Thermal correlation of the spin-½ compass–Heisenberg model on the simple cubic lattice at T = 40

The infinite simple cubic lattice has a site at each integer (x,y,z). Sites that differ by (1,0,0) share a bond of type 1, that differ by (0,1,0) share a bond of type 2, and those that differ by (0,0,1) share a bond of type 3. Each site has Pauli matrices X, Y, Z, and H is the sum of −5 XᵢXⱼ − YᵢYⱼ − ZᵢZⱼ over bonds of type 1, −XᵢXⱼ − 5 YᵢYⱼ − ZᵢZⱼ over bonds of type 2 and −XᵢXⱼ − YᵢYⱼ − 5 ZᵢZⱼ over bonds of type 3. Bound ⟨X₁X₂⟩, where spin 1 is on the site at (0,0,0) and spin 2 is on the site at (1,0,0), in any equilibrium state at temperature T = 40 that has all of H's symmetries.

Bounds are rounded outwards (lower ones down, upper ones up), unless marked "about". Gaps come from the printed numbers.

In equilibrium no local operator a can lower the free energy, which gives the energy–entropy balance ⟨a†[H,a]⟩/T ≥ ⟨a†a⟩ ln(⟨a†a⟩/⟨aa†⟩). The right side is convex, and so at least its tangent (1 + t)⟨a†a⟩ − c⟨aa†⟩ whenever c ≥ eᵗ.

Number the nearby sites 3 = (−1,0,0), 4 = (0,1,0), 5 = (0,−1,0), 6 = (0,0,1), 7 = (0,0,−1), 8 = (2,0,0), 9 = (1,1,0), 10 = (1,−1,0), 11 = (1,0,1), 12 = (1,0,−1). Then [H, X₁] = 2iZ₁Y₂ + 2iZ₁Y₃ − 2iY₁Z₂ − 2iY₁Z₃ + 10iZ₁Y₄ + 10iZ₁Y₅ − 2iY₁Z₄ − 2iY₁Z₅ + 2iZ₁Y₆ + 2iZ₁Y₇ − 10iY₁Z₆ − 10iY₁Z₇ and [H, Z₁] = 10iY₁X₂ + 10iY₁X₃ − 2iX₁Y₂ − 2iX₁Y₃ + 2iY₁X₄ + 2iY₁X₅ − 10iX₁Y₄ − 10iX₁Y₅ + 2iY₁X₆ + 2iY₁X₇ − 2iX₁Y₆ − 2iX₁Y₇, and so on. Symmetry, with complex conjugation, reduces the averages needed below to m₁ = ⟨X₁X₂⟩, m₂ = ⟨Z₁Z₂⟩, m₃ = ⟨X₂X₄⟩, m₄ = ⟨X₂X₃⟩, m₅ = ⟨Z₂Z₃⟩ and m₆ = ⟨Z₂Z₄⟩. Each inequality is scaled to whole numbers.

For a lower bound:
a = −Y₁Y₂ + Z₁Z₂ has ⟨a†a⟩ = 2 + 2m₁, ⟨aa†⟩ = 2 + 2m₁ and ⟨a†[H,a]⟩ = 120m₁ + 56m₂ + 32m₃ + 40m₄, and with t = 0, c = 1 gives 15m₁ + 7m₂ + 4m₃ + 5m₄ ≥ 0.
a = −iY₂ + X₁Z₂ − iY₁ has ⟨a†a⟩ = 3 − 2m₁ + 4m₂, ⟨aa†⟩ = 3 + 2m₁ and ⟨a†[H,a]⟩ = −16 + 156m₁ + 24m₂ + 24m₃ − 20m₄ + 4m₅ + 8m₆, and with t = 1/8, c = 17/15 gives −45 + 1010m₁ − 468m₂ + 72m₃ − 60m₄ + 12m₅ + 24m₆ ≥ 0.
a = −iY₂ + X₁Z₂ + iY₁ − Z₁X₂ has ⟨a†a⟩ = 4 − 4m₁ − 8m₂, ⟨aa†⟩ = 4 + 4m₁ and ⟨a†[H,a]⟩ = −48 + 248m₁ + 176m₂ − 192m₃ − 40m₄ − 16m₅ − 32m₆, and with t = −1/8, c = 23/26 gives −151 + 1721m₁ + 1482m₂ − 624m₃ − 130m₄ − 52m₅ − 104m₆ ≥ 0.
Added with weights 226, 13, 3, these make −1038 + 21683m₁ − 56m₂ − 32m₃ − 40m₄ ≥ 0. As no m exceeds 1 in size, m₁ ≥ 910/21683, about 0.042.

For an upper bound:
a = −Y₁Y₂ − Z₁Z₂ has ⟨a†a⟩ = 2 − 2m₁, ⟨aa†⟩ = 2 − 2m₁ and ⟨a†[H,a]⟩ = 120m₁ + 56m₂ − 32m₃ − 40m₄, and with t = 0, c = 1 gives 15m₁ + 7m₂ − 4m₃ − 5m₄ ≥ 0.
a = −iY₂ − X₁Z₂ − iY₁ − Z₁X₂ has ⟨a†a⟩ = 4 + 4m₁, ⟨aa†⟩ = 4 − 4m₁ + 8m₂ and ⟨a†[H,a]⟩ = 32 + 232m₁ + 80m₂ + 32m₃ + 40m₄, and with t = 1, c = 11/4 gives 19 − 66m₁ + 120m₂ + 4m₃ + 5m₄ ≥ 0.
a = −iY₂ − X₁Z₂ + iY₁ + Z₁X₂ has ⟨a†a⟩ = 4 + 4m₁, ⟨aa†⟩ = 4 − 4m₁ − 8m₂ and ⟨a†[H,a]⟩ = 48 + 248m₁ + 80m₂ + 32m₃ + 40m₄, and with t = 1, c = 11/4 gives 21 − 64m₁ − 100m₂ + 4m₃ + 5m₄ ≥ 0.
Added with weights 19, 8, 11, these make 383 − 947m₁ − 7m₂ ≥ 0. As no m exceeds 1 in size, m₁ ≤ 390/947, about 0.412.

Imposing this for every a on k connected sites, at 12 equally spaced t up to ±0.6875, with stationarity and positive density matrices on k + 1 sites, is a semidefinite program. Gaps are relative to a 14-site cluster's uncertified 0.12.
k | shapes of k sites | unknown averages | m₁ ≥ | m₁ ≤ | gap | time
1 | 1 | 2 | −0.253 | 1.000 | 1044% | 0.09 s
2 | 1 | 6 | 0.050 | 0.382 | 277% | 0.2 s
3 | 2 | 96 | 0.076 | 0.236 | 133% | 3 s

At k = 3, the range is [−0.578, 0.578] without the balance inequalities, [0.076, 0.578] with only the negative t, [0.069, 0.236] with only the positive t, and [0.075, 0.238] with four t up to ±0.5625. Leaving out stationarity changes neither end by as much as 0.001. At other temperatures, with the t spaced to suit, it is [0.027, 0.037] at T = 160, [0.048, 0.086] at T = 80, [0.097, 0.541] at T = 20 and [0.096, 0.578] at T = 10.